Delsarte–Yudin and Cohn–Woo three-point bounds for 62 particles on the sphere S⁶ with the Riesz repulsion 1/r⁶

N = 62 classical particles lie on the unit sphere in ℝ⁷, and r is the chord between two. The energy E sums 1/r⁶ over all 1891 pairs, and E₀ is its minimum.

Bounds are rounded outwards (lower ones down, upper ones up). The percentages that pairs and triples leave or close come from the printed bounds, and shares of the slack are rounded so that they add up.

With t = x·y = 1 − r²/2, a pair has f(t) = 1/(2 − 2t)³. The zonal polynomials of S⁶ are P₁ = t, P₂ = (7t² − 1)/6, P₃ = (3t³ − t)/2, P₄ = (33t⁴ − 18t² + 1)/16, P₅ = (143t⁵ − 110t³ + 15t)/48, P₆ = (143t⁶ − 143t⁴ + 33t² − 1)/32, … By the addition theorem, each structure factor S_k = 1 + (1/31) Σ_pairs P_k(t) is a sum of squares. For h = Σ c_k P_k,
E = 1922 c₀ − 31 h(1) + Σ_pairs (f − h) + 31 Σ_(k≥1) c_k S_k,
so E₀ ≥ 1922 c₀ − 31 h(1) if h ≤ f and c₁, c₂, … ≥ 0.

Where should h touch f? The uniform moments are ⟨t^j⟩ = 0, 1/7, 0, 1/21, 0, 5/231, … If S₁ to S_m vanished, a particle's 61 partners would have Σ t^j = 62⟨t^j⟩ − 1 = −1, 55/7, −1, 41/21, −1, 79/231, … up to j = m. Rule m, the Gauss or Radau quadrature for these sums, puts w partners at each root t of a polynomial. As f's derivatives are nonnegative, its Hermite interpolant there is an h ≤ f. Each has c_k ≥ 0, and proves E₀ ≥ 31 Σ w f. The last column is the rule's own 1 + Σ w P_(m+1)(t), which no real configuration can make negative. All entries are calculated from the unrounded t and w.
m | polynomial | t (w) | f(t) | lower bound | S_(m+1)
1 | 61t + 1 | −0.016 (61) | 0.1190 | 225 | −9.1
2 | (t + 1)(35t − 4) | −1 (7.15), 4/35 (53.85) | 0.01563, 0.1799 | 303 | −9.1
3 | 63t² + 7t − 8 | −0.416 (27.19), 0.305 (33.81) | 0.04401, 0.3725 | 427.5 | −1.7
4 | (t + 1)(36t² − t − 4) | −1 (1.21), −0.320 (30.83), 0.348 (28.96) | 0.01563, 0.05438, 0.4500 | 456.5 | −0.49
5 | 81t³ + 63t² − 13t − 7 | −0.847 (2.53), −0.287 (30.61), 0.356 (27.87) | 0.01985, 0.05866, 0.4676 | 461.2 | 3.0
At m = 6, the rule has a root outside (−1, 1). Rule 5 has S₇ = 1.6, S₈ = −0.25, S₉ = 0.85, S₁₀ = 1.3, S₁₁ = 1.2. Imposing S_k ≥ 0 up to k = 20 gives 461.3.

For an explicit h of degree 5, round the nodes to −0.85, −0.85, −0.3, −0.3, 0.35, 0.35 (doubled where h is tangent). Calculated unrounded and shown to 4 decimals, f's divided differences are
order 0: 0.0197, 0.0197, 0.0569, 0.0569, 0.4552, 0.4552
order 1: 0.032, 0.0676, 0.1313, 0.6127, 2.1008
order 2: 0.0646, 0.1159, 0.7407, 2.2893
order 3: 0.0933, 0.5206, 2.3825
order 4: 0.3561, 1.5516
order 5: 0.9962
h = 0.0197 + 0.032(t + 0.85) + 0.0646(t + 0.85)² + 0.0933(t + 0.85)²(t + 0.3) + 0.3561(t + 0.85)²(t + 0.3)² + 0.9962(t + 0.85)²(t + 0.3)²(t − 0.35)
= 0.1143 + 0.326t + 0.8491t² + 1.936t³ + 2.2987t⁴ + 0.9962t⁵
= 0.3451 + 1.1222 P₁ + 1.8025 P₂ + 1.8015 P₃ + 1.1145 P₄ + 0.3344 P₅.
Here f − h = (t + 0.85)²(t + 0.3)²(t − 0.35)² f⁽⁶⁾(ξ)/720 ≥ 0, h(1) = 6.52 and E₀ ≥ 461.

Could real particles follow rule 5? Call its shells A, B, C. The polynomials ℓ_a = Σ ℓ_ak P_k that are 1 on shell a and 0 on the others are 0.0606 − 0.1025 P₁ + 1.2728 P₂, 0.4403 − 1.3643 P₁ − 2.3819 P₂, 0.4991 + 1.4668 P₁ + 1.1091 P₂. Sums of their products would be uniform averages, so a pair in shell c, at t, would carry 62 Σ ℓ_ak ℓ_bk P_k(t)/n_k − ℓ_a(1)δ_bc − ℓ_b(1)δ_ac triangles with the other sides a and b, where n_k = 1, 7, 27 counts harmonics. The table uses the unrounded t and ℓ, and takes each triangle on one of its sides.
ab on c | Gram determinant | count
AA on A | −2.366 | 0.179
AB on A | −0.928 | −0.752
AC on A | −0.05 | 2.099
BB on A | −0.021 | 6.787
BC on A | 0.247 | 24.57
CC on A | −0.185 | 1.2
BB on B | 0.706 | 12.983
BC on B | 0.767 | 16.063
CC on B | 0.592 | 9.779
CC on C | 0.71 | 16.021
The count is negative for AB on A. The count is positive, although a negative determinant forbids the triangle, for AA on A, AC on A, BB on A and CC on A.

For three distinct particles x, y, z let u = x·y, v = x·z, p = y·z − uv and q = (1 − u²)(1 − v²). The zonal polynomials of the azimuths about x become Q₀ = 1, Q₁ = p, Q₂ = (6p² − q)/5, Q₃ = (8p³ − 3pq)/5, Q₄ = (80p⁴ − 48p²q + 3q²)/35, Q₅ = (24p⁵ − 20p³q + 3pq²)/7, … Averaged over triples, M_k[i, j] = 60⟨u^i v^j Q_k⟩ + ⟨u^(i+j) (1 − u²)^k⟩ is positive semidefinite, by the same addition theorem, and the Gram determinant requires q ≥ p². A semidefinite program adds this up to total degree D, and interval arithmetic verifies its bound.
D | moments | nearest shells t (w) with w > 0.06, uncertified | lower bound | seconds
10 | 66 | …, −0.86 (0.7), −0.44 (11.4), −0.21 (21.1), 0.36 (27.1), 0.54 (0.1) | 463.47 | 1.3
12 | 101 | …, −0.46 (10.2), −0.24 (20.4), 0.02 (2.8), 0.36 (26.3), 0.55 (0.1) | 464.89 | 3.4
14 | 146 | …, −0.56 (2.1), −0.37 (17.4), −0.15 (13.2), 0.2 (2.4), 0.37 (24.9) | 465.39 | 15
16 | 203 | …, −0.39 (17.9), −0.28 (7.1), −0.03 (9.2), 0.3 (3), 0.38 (22.6) | 466.20 | 48

The best of 1000 numerical descents has, numerically, 4 kinds of site (36 + 18 + 6 + 2), with t from −1 to 0.487. Its verified energy gives 466.20 ≤ E₀ ≤ 471.51. Pairs alone leave 2.2% of the upper bound. Triples close 21.3% of that at D = 10, 35.2% at D = 12, 40.1% at D = 14 and 48.0% at D = 16, leaving 1.1%.

At D = 12 the gain over pairs (uncertified) falls to 71% without M₀, 39% without M₁, 56% without M₂ and 79% without M₃. It stays above 95% without any one of q ≥ p², M₄ and M₅. These tests don't cover the other constraints. At D = 16, S₁ to S₉ are 0, 0.00082, 0, 0.00063, 0.047, 3.3, 0.29, 1.2, 0.10 in the relaxed optimum (where 0 means under 10⁻⁴) and 0, 0.0013, 0, 0.057, 0, 3.5, 0, 1.4, 0 in the trial. On the trial, the certificate's slack comes from M₄ (33%), penalized triangles (33%), M₃ (18%), M₂ (11%) and smaller terms (5%). No pair's slack can exceed the gap, so interval bounds on it show that a ground state has every r ≥ 0.56.